Bounds on the magnetization curve of the mixed-spin (1, 1/2) Heisenberg antiferromagnet on a bond-depleted checkerboard lattice, J = (1, 1/2, 2/3)

Spins 1 (A sites) and 1/2 (B sites) sit on an infinite checkerboard lattice with 1/6 of its bonds removed. Its 2D cell has four sites (A1, A2, B1, B2), and A2(−1,0) is A2 shifted by (−1,0) cells. Each cell's ten bonds form three symmetry classes:
class 1, J₁ = 1: A1–A2, A1–A2(−1,0) (making chains)
class 2, J₂ = 1/2: A1–B1, A1–B1(−1,−1), A2–B2, A2–B2(1,−1) (making chains)
class 3, J₃ = 2/3: A1–B2, A1–B2(0,−1), A2–B1, A2–B1(0,−1) (making chains)
H = Σ J Sᵢ·Sⱼ − h Σ Sᶻᵢ counts each bond once, with ħ = 1. Bound the ground-state energy per site e at every h ≥ 0, and the field h* at which all spins become polarized.

Decimal bounds and ranges are rounded outwards (lower ends down, upper ends up), the cone's coefficient of sin²θ up and its highest h down. Gaps come from the rounded bounds.

Let c₁, c₂, c₃ be the mean of ⟨S·S⟩ over each class, and m that of ⟨Sᶻ⟩, which by site letter is m = (1/2)m(A) + (1/2)m(B). Then e = (1/2)c₁ + (1/2)c₂ + (2/3)c₃ − hm. A piece with total spin T has Tᶻ ≤ T, so any rising line under its levels, plotted against T, is an operator inequality in Tᶻ. Averaged over the piece's symmetry copies, it holds for these means in any state. S₁, S₂, … are a piece's spins as listed, and a sum of spins shares its letter with its quantum number.

The bond A1–A2 has levels −2, −1, 1 at T = 0, 1, 2, so c₁ ≥ max[−2, 2m(A) − 2, 4m(A) − 3].
The bond B1–A1 has levels −1, 1/2 at T = 1/2, 3/2, so c₂ ≥ max[−1, (3/2)m(A) + (3/2)m(B) − 7/4].
The bond B2–A1 likewise gives c₃ ≥ max[−1, (3/2)m(A) + (3/2)m(B) − 7/4].
(a) On the triangle {B2, A1, A2}, T = S₁+S₂+S₃ gives S₁·S₂ + S₁·S₃ + S₂·S₃ = (1/2)T(T+1) − 19/8. Its lowest level for each T is −2, −1/2, 2 at T = 1/2, 3/2, 5/2, and Tᶻ averages to 2m(A) + m(B). So
  c₁ + c₂ + c₃ ≥ max[−2, 3m(A) + (3/2)m(B) − 11/4, 5m(A) + (5/2)m(B) − 17/4].
(b) On the 5-site piece {A1, B2(0,−1), A2, B1, B2}, K = S₄+S₅, L = S₃+K, M = S₂+L and T = S₁+M give 2S₁·M + 3S₃·K = T(T+1) − M(M+1) + (3/2)L(L+1) − (3/2)K(K+1) − 5. Its lowest level for each T is −8, −5, 0, 8 at T = 1/2, 3/2, 5/2, 7/2, and Tᶻ averages to 2m(A) + 3m(B). So
  2c₁ + 5c₂ + 7c₃ ≥ max[−8, 6m(A) + 9m(B) − 19/2, 10m(A) + 15m(B) − 25/2, 16m(A) + 24m(B) − 20].
(c) On the bow tie {A1, B2, A2, B2(0,−1), A2(−1,0)}, K = S₂+S₃, L = S₄+S₅, M = K+L and T = S₁+M give 3S₁·M + 2S₄·S₅ + 2S₂·S₃ = (3/2)T(T+1) − (3/2)M(M+1) + L(L+1) + K(K+1) − 17/2. Its lowest level for each T is −10, −10, −10, −1, 11 at T = 0, 1, 2, 3, 4, and Tᶻ averages to 3m(A) + 2m(B). So
  6c₁ + 4c₂ + 6c₃ ≥ max[−10, 27m(A) + 18m(B) − 28, 36m(A) + 24m(B) − 37].

Minimizing e under these, with c₁ ≤ 1, c₂ ≤ 1/2, c₃ ≤ 1/2, |m(A)| ≤ 1 and |m(B)| ≤ 1/2, gives a broken line:
h | optimal c₁, c₂, c₃ | optimal m(A), m(B) | e ≥
0 to 4/5 | −4/5, −1, −1/5 | 1/4, 0 | −31/30 − (1/8)h
4/5 to 22/15 | −7/5, −1, 2/5 | 0, 1/2 | −14/15 − (1/4)h
22/15 to 49/15 | −49/30, 1/2, −11/30 | 1/6, 1/2 | −73/90 − (1/3)h
49/15 to 27/5 | −9/10, 1/2, −1/10 | 1/2, 1/2 | −4/15 − (1/2)h
above 27/5 | 1, 1/2, 1/2 | 1, 1/2 | 13/12 − (3/4)h
As e is concave in h, and its slope is at least −3/4, only the corners need proof, each by a positive combination of the inequalities:
  h = 0: e = (2/15)(c₁ + c₂ + c₃) + (1/30)(2c₁ + 5c₂ + 7c₃) + (1/10)(3c₁ + 2c₂ + 3c₃) ≥ −4/15 − 4/15 − 1/2 = −31/30
  h = 4/5: e = (1/15)(c₁ + c₂ + c₃) + (1/30)(2c₁ + 2c₂ + 2c₃ − 6m(A) − 3m(B)) + (1/30)(2c₁ + 5c₂ + 7c₃ − 6m(A) − 9m(B)) + (1/10)(3c₁ + 2c₂ + 3c₃) ≥ −2/15 − 11/60 − 19/60 − 1/2 = −17/15
  h = 22/15: e = (1/30)(−m(B)) + (1/15)(2c₁ + 2c₂ + 2c₃ − 6m(A) − 3m(B)) + (1/30)(2c₁ + 5c₂ + 7c₃ − 10m(A) − 15m(B)) + (1/10)(3c₁ + 2c₂ + 3c₃) ≥ −1/60 − 11/30 − 5/12 − 1/2 = −13/10
  h = 49/15: e = (29/60)(−m(B)) + (1/10)(−c₂) + (13/60)(2c₁ + 2c₂ + 2c₃ − 6m(A) − 3m(B)) + (1/30)(2c₁ + 5c₂ + 7c₃ − 10m(A) − 15m(B)) ≥ −29/120 − 1/20 − 143/120 − 5/12 = −19/10
  h = 27/5: e = (49/60)(−m(B)) + (1/10)(−c₂) + (13/60)(2c₁ + 2c₂ + 2c₃ − 10m(A) − 5m(B)) + (1/30)(2c₁ + 5c₂ + 7c₃ − 16m(A) − 24m(B)) ≥ −49/120 − 1/20 − 221/120 − 2/3 = −89/30

Trial states give upper bounds. In the cone state the spins have azimuth 0° at A1, 150° at A2, 285° at B1, 225° at B2 in every cell, and one polar angle θ. So e ≤ −0.604 sin²θ + (13/12) cos²θ − (3/4)h cos θ, which is least at cos θ ≈ 0.2222 h, up to 1.
State 1 has A1 down and the rest up: c₁ = −1, c₂ = 0, c₃ = 0 and m = 1/4, so e ≤ −1/2 − (1/4)h.
State 2 has all spins up: c₁ = 1, c₂ = 1/2, c₃ = 1/2 and m = 3/4, so e ≤ 13/12 − (3/4)h.

The pieces are added one at a time below. Gaps are relative to 0.604, the size of the trial energy at h = 0. The last column is what the inequalities allow once e is at most the trial energy, before that is rounded.
h | e ≥ from bonds | with (a) | with (b) | with (c) | e ≤ | gap | m over its saturated value
0 | −2.167 | −1.167 | −1.167 | −1.034 | −0.604 (cone) | 71% | ≤ 0.53
1 | −2.417 | −1.417 | −1.334 | −1.184 | −0.750 (state 1) | 72% | ≤ 0.68
2 | −2.667 | −1.667 | −1.584 | −1.478 | −1.000 (state 1) | 79% | ≤ 0.78
3 | −2.917 | −1.917 | −1.834 | −1.812 | −1.354 (cone) | 76% | 0.14 to 0.90
4 | −3.167 | −2.292 | −2.267 | −2.267 | −1.937 (cone) | 55% | 0.33 to 0.99
5 | −3.417 | −2.792 | −2.767 | −2.767 | −2.666 (state 2) | 17% | 0.58 to 1.00

Above h = 27/5 the lower bound equals the polarized state's energy, so h* ≤ 27/5. The cone is lower than that state up to h = 4.499. Small tilts εu, with u = 7, −7, 1, −1 on A1, A2, B1, B2, do better. As Σ(uᵢ − uⱼ)² is 392, 144 and 256 by class, they change a cell's energy by ε²/2 times hΣSᵢuᵢ² − ΣJSᵢSⱼ(uᵢ − uⱼ)² = 99h − 1540/3, which is negative for h < 140/27. So 5.185 ≤ h* ≤ 5.400.